Order of two Bloch levels at M in a hexagonal lattice with space group P6/mmm

A particle in the infinite continuum has H = −∇² + V, with

V = −0.1 C₁
C₁ = [cos x + cos y + cos(x − y)] cos z

The coordinates are the phases bᵢ·r of the cell's reciprocal basis, so ∇² = ∂x² + ∂x∂y + ∂y² + 0.5∂z², with energies in units of ħ²b₁²/2m. Reciprocal vectors G = (h, j, l) have integer entries, and |G|² = h² + hj + j² + 0.5l².

At Bloch vector k = (1/2, 0, 0), sector A is even under (x, y, z) → (x, y, −z) and (x, x − y, −z), and odd under (−x, −x + y, z). Sector B is even under (−x, −x + y, z), (x, y, −z) and (x, x − y, z). Bound their lowest levels, E_A and E_B, and Δ = E_B − E_A.

Bounds are rounded outwards (lower ones down, upper ones up). Percentages, and bounds on Δ for this V, come from the printed numbers.

Term by term, V ≥ v = −(0.1×3) = −0.3.

Sector A has symmetrized waves of kinetic energy 0.25, 0.75, 1.75, …, of which nine are needed.

function | kinetic energy t | mean square
f₁ = sin(x/2) | 0.25 | 1/2
f₂ = sin(x/2) cos z | 0.75 | 1/4
f₃ = sin(3x/2 − y) + sin(x/2 + y) | 1.75 | 1
f₄ = sin(3x/2) | 2.25 | 1/2
f₅ = sin(3x/2 − y) cos z + sin(x/2 + y) cos z | 2.25 | 1/2
f₆ = sin(x/2) cos 2z | 2.25 | 1/4
f₇ = sin(3x/2) cos z | 2.75 | 1/4
f₈ = sin(3x/2 − y) cos 2z + sin(x/2 + y) cos 2z | 3.75 | 1/2
f₉ = sin(3x/2) cos 2z | 4.25 | 1/4

C₁f₁ = −(1/2) f₂ + (1/2) f₅ + (1/2) f₇
Vf₁ = 0.05 f₂ − 0.05 f₅ − 0.05 f₇
C₁f₂ = −(1/4) f₁ + (1/4) f₃ + (1/4) f₄ − (1/4) f₆ + (1/4) f₈ + (1/4) f₉
Vf₂ = 0.025 f₁ − 0.025 f₃ − 0.025 f₄ + 0.025 f₆ − 0.025 f₈ − 0.025 f₉

So f₁ has energy θ = 0.25, and squared couplings (after normalization) w₂ = 0.05²/2 = 0.00125, w₅ = 0.05² = 0.0025 and w₇ = 0.05²/2 = 0.00125. Orthogonal to f₁ and f₂, H ≥ t + v ≥ 1.75 − 0.3 = 1.45. So E = 0.2454 is a lower bound if the Schur complement of H − E on f₁ and f₂ is nonnegative. Each other function lowers that by at most the product of its couplings over t + v − E, which leaves 1/2 × [[a, b], [b, c]], with
a = 0.0046 − 0.0025/1.7046 − 0.00125/2.2046 ≥ 0.00256
c = 0.2523 − 0.00125/1.2046 − 0.0009375/1.7046 − 0.000625/3.2046 − 0.0003125/3.7046 ≥ 0.25043
b = 0.025
As a > 0 and ac ≥ b², E_A ≥ 0.2454. From above, f₁ + u f₂ has energy (0.25 + 0.05 u + 0.375 u²)/(1 + 0.5 u²), and u = −0.1 gives E_A ≤ 0.2476.

Sector B starts at t = 0.25, 0.75, 0.75, …, of which ten are needed.

function | t | mean square
g₁ = cos(x/2) | 0.25 | 1/2
g₂ = cos(x/2) cos z | 0.75 | 1/4
g₃ = cos(x/2 − y) cos z | 1.25 | 1/4
g₄ = cos(3x/2 − y) + cos(x/2 + y) | 1.75 | 1
g₅ = cos(3x/2 − y) cos z + cos(x/2 + y) cos z | 2.25 | 1/2
g₆ = cos(x/2) cos 2z | 2.25 | 1/4
g₇ = cos(3x/2) cos z | 2.75 | 1/4
g₈ = cos(3x/2 − 2y) + cos(x/2 − 2y) | 3.25 | 1
g₉ = cos(3x/2 − y) cos 2z + cos(x/2 + y) cos 2z | 3.75 | 1/2
g₁₀ = cos(3x/2 − 2y) cos 2z + cos(x/2 − 2y) cos 2z | 5.25 | 1/2

C₁g₁ = (1/2) g₂ + g₃ + (1/2) g₅ + (1/2) g₇
Vg₁ = −0.05 g₂ − 0.1 g₃ − 0.05 g₅ − 0.05 g₇
C₁g₃ = (1/2) g₁ + (1/4) g₄ + (1/2) g₆ + (1/4) g₈ + (1/4) g₉ + (1/4) g₁₀
Vg₃ = −0.05 g₁ − 0.025 g₄ − 0.05 g₆ − 0.025 g₈ − 0.025 g₉ − 0.025 g₁₀

Here θ = 0.25, and w₂ = 0.05²/2 = 0.00125, w₃ = 0.1²/2 = 0.005, w₅ = 0.05² = 0.0025 and w₇ = 0.05²/2 = 0.00125. Keeping g₁ and g₃, with E = 0.2371 below 0.75 − 0.3:
a = 0.0129 − 0.00125/0.2129 − 0.0025/1.7129 − 0.00125/2.2129 ≥ 0.005
c = 0.50645 − 0.00125/1.2129 − 0.00125/1.7129 − 0.00125/2.7129 − 0.000625/3.2129 − 0.000625/4.7129 ≥ 0.5039
b = −0.05
As a > 0 and ac ≥ b², E_B ≥ 0.2371. From above, g₁ + u g₃ has energy (0.25 − 0.1 u + 0.625 u²)/(1 + 0.5 u²), and u = 0.1 gives E_B ≤ 0.2451.

So far −0.0105 ≤ Δ ≤ −0.0003, which already puts B lower. Now let P project on a sector's n functions of least kinetic energy, listed above or not. Ritz's upper bound ignores the rest. Schur's lower bound keeps the couplings to them, but lowers V to −0.3 among them. Aronszajn's lowers W = V + 0.3 ≥ 0 to WP(PWP)⁻¹PW, and also bounds the second level, which Temple's inequality needs.

sector | n | Ritz (upper) | Schur | Aronszajn | Temple | (upper − best lower)/splitting | time
A | 1 | 0.2500 | 0.2419 | 0.2421 | 0.2261 | 155% | 4 ms
A | 3 | 0.2476 | 0.2454 | 0.2454 | 0.2400 | 43% | 4 ms
A | 7 | 0.2457641 | 0.2457611 | 0.2457611 | 0.2457417 | 0.059% | 4 ms
A | 16 | 0.24576165 | 0.24576132 | 0.24576133 | 0.24575763 | 0.0063% | 5 ms
A | 37 | 0.24576135 | 0.24576134 | 0.24576134 | 0.24576134 | 0.00020% | 7 ms
B | 1 | 0.250 | 0.235 | 0.235 | 0.199 | 295% | 4 ms
B | 3 | 0.2475 | 0.2383 | 0.2386 | 0.2269 | 175% | 5 ms
B | 8 | 0.24121 | 0.24060 | 0.24061 | 0.23812 | 12% | 5 ms
B | 20 | 0.24067667 | 0.24067630 | 0.24067630 | 0.24067144 | 0.0073% | 5 ms
B | 45 | 0.24067632 | 0.24067631 | 0.24067631 | 0.24067631 | 0.00020% | 8 ms

Hence −0.00508504 ≤ Δ ≤ −0.00508502, and B is lower. Among all the levels at this k (uncertified), E_A is band 2 and E_B is band 1.

First-order perturbation theory gives Δ = 0, missing the splitting. Second order gives 0.25 − 0.00125/0.5 − 0.0025/2 − 0.00125/2.5 ≈ 0.245750 for A, which is provably too low, by about 0.22% of |Δ|. For B it gives 0.25 − 0.00125/0.5 − 0.005/1 − 0.0025/2 − 0.00125/2.5 ≈ 0.240750, which is provably too high, by about 1.4% of |Δ|.

With λV in place of V, the two unrounded second-order sums predict Δ ≈ −0.005 λ².

λ | predicted | certified Δ
−1 | −0.00500 | [−0.00509, −0.00508]
0.25 | −0.000313 | [−0.000313, −0.000312]
0.5 | −0.00125 | [−0.00126, −0.00125]
1 | −0.00500 | [−0.00509, −0.00508]
2 | −0.0200 | [−0.0214, −0.0213]
4 | −0.0800 | [−0.0970, −0.0969]